Closed-form bounds for a C₂₁H₁₅ radical with four hexagons in the Hubbard model

The molecule is C₂₁H₁₅, with the SMILES [CH2]C=Cc1cc2ccccc2c2c1ccc1ccccc12. Its 21 carbons, numbered in that order, have one π orbital each, and the 24 bonds are 1–2–…–21, 4–13, 6–11, 12–21 and 16–21. The Hamiltonian is H = −t Σ hᵢⱼ + U Σ nᵢ↑nᵢ↓, where hᵢⱼ = Σσ (c†ᵢσ cⱼσ + h.c.) hops along a bond. Here t = 1 and U = 3, so energies are in units of t.

We bracket E₀, the lowest energy of this finite lattice model with 21 π electrons, from the bond graph and its spectrum. Working figures are rounded, while bounds come from interval arithmetic.

Bounds are rounded outwards (lower ones down, upper ones up), and working figures to the nearest. Gaps and percentages come from the printed bounds, and a percentage after “at least” is rounded down.

The graph is bipartite, with the 11 atoms 1, 3, 5, 7, 9, 11, 13, 15, 17, 19 and 21 on one sublattice and 10 on the other, so by Lieb's theorem the ground state has spin 1/2. Its adjacency matrix A has one zero eigenvalue, and the others are ±x, where y = x² solves y¹⁰ − 24y⁹ + 242y⁸ − … + 202 = 0. So x = 2.5352, 2.1470, 1.9134, 1.5766, 1.4142, 1.3087, 1.1113, 1, 0.7361 and 0.5717. Dropping the repulsion gives E₀ ≥ −2Σx ≥ −28.629.

Langer and Mattis's bound splits H − 15.75 by spin, into two copies of Tσ + 0.75Σsᵢ(nᵢσ − ½), where Tσ is one spin's hopping and sᵢ = 2nᵢ,−σ − 1 = ±1 is conserved. With s the diagonal matrix of those signs, each is at least −½tr√(A² + 0.5625 − 0.75(As + sA)). Changing sign on one sublattice reverses only the last term, so by concavity it can be dropped:
E₀ ≥ 15.75 − tr√(A² + 0.5625) ≈ 15.75 − 2(2.6438 + 2.2742 + 2.0551 + 1.7459 + 1.6008 + 1.5084 + 1.3407 + 1.2500 + 1.0509 + 0.9430) − 0.75 = −17.8256, and the certified bound is E₀ ≥ −17.826.

Counting closed walks avoids the eigenvalues. From tr A² = 48, Jensen's inequality gives E₀ ≥ 15.75 − 21√(16/7 + 0.5625) ≥ −19.691. The graph has 24 bonds, 34 two-bond paths, 50 three-bond paths, seven three-armed stars and four 6-cycles, so tr A⁴ = 2×24 + 4×34 = 184 and tr A⁶ = 2×24 + 12×34 + 6×50 + 12×7 + 12×4 = 888. The Gauss rule with these moments of y = x² has nodes at the roots of 195y² − 1227y + 1096, 1.0779 and 5.2144, with weights 14.8682 and 6.1318. It can only overestimate √(y + 0.5625), whose fourth derivative is negative, so E₀ ≥ −18.031, which recovers 89% of the 1.865 that Jensen lost.

For upper bounds, let the two spins fill the negative levels of −A with opposite staggered potentials ±Δ. At Δ = 0.9, with ω = √(x² + Δ²), each eigenvalue ±x contributes −x²/ω to the hopping energy and Δ/ω to the total staggered moment.

x | eigenvalues | ω | x²/ω | Δ/ω
2.5352 | 2 | 2.6902 | 2.3891 | 0.3345
2.1470 | 2 | 2.3280 | 1.9801 | 0.3866
1.9134 | 2 | 2.1145 | 1.7314 | 0.4256
1.5766 | 2 | 1.8154 | 1.3692 | 0.4958
1.4142 | 2 | 1.6763 | 1.1931 | 0.5369
1.3087 | 2 | 1.5883 | 1.0783 | 0.5666
1.1113 | 2 | 1.4300 | 0.8636 | 0.6294
1.0000 | 2 | 1.3454 | 0.7433 | 0.6689
0.7361 | 2 | 1.1627 | 0.4660 | 0.7741
0.5717 | 2 | 1.0662 | 0.3065 | 0.8441
0.0000 | 1 | 0.9000 | 0.0000 | 1.0000

The hopping energy is −24.2412, and the moment per atom is m = 0.58690. Each atom's double occupancy is (1 − mᵢ²)/4, and uneven moments only lower the total, so this spin-density wave's repulsion is at most 15.75(1 − m²) ≈ 10.3249, and E₀ ≤ −13.916. A self-consistent unrestricted determinant reaches −13.983, with |n↑ − n↓| = 0.78 (1), 0.65 (3), 0.63 (5), 0.60 (2), 0.59 (7, 14, 15, 17), 0.58 (10, 20), 0.57 (8, 9, 19), 0.56 (18), 0.49 (4, 12), 0.48 (13), 0.47 (11, 21) and 0.46 (6, 16) on the atoms in brackets.

A product of singlets puts the six-electron ground state on the hexagons {4, 5, 6, 11, 12, 13} and {16, 17, 18, 19, 20, 21} (at most −4.4333 each) and the two-electron one on 2–3, 7–8, 9–10 and 14–15 (1.5 − √6.25 = −1.0000 each), and leaves one electron on atom 1. The other eight bonds average to zero, so E₀ ≤ −12.866.

With the unrestricted determinant, −17.826 ≤ E₀ ≤ −13.983, a gap of 27% of that state's binding energy from separate atoms. A matrix-product state of bond dimension 200 reaches −16.181, so at least 57% of that gap is on the upper side. Redoing the closed-form constructions at other U gives:

U | E₀ ≥ | ≤ spin-density wave | ≤ product of singlets | gap to the best of these
0.5 | −26.261 | −26.009 | −21.612 | 0.97%
1 | −24.150 | −23.397 | −19.448 | 3.2%
2 | −20.615 | −18.244 | −15.763 | 13%
4 | −15.604 | −11.028 | −10.651 | 41%
8 | −10.106 | −5.861 | −5.984 | 69%
16 | −5.686 | −2.982 | −3.105 | 83%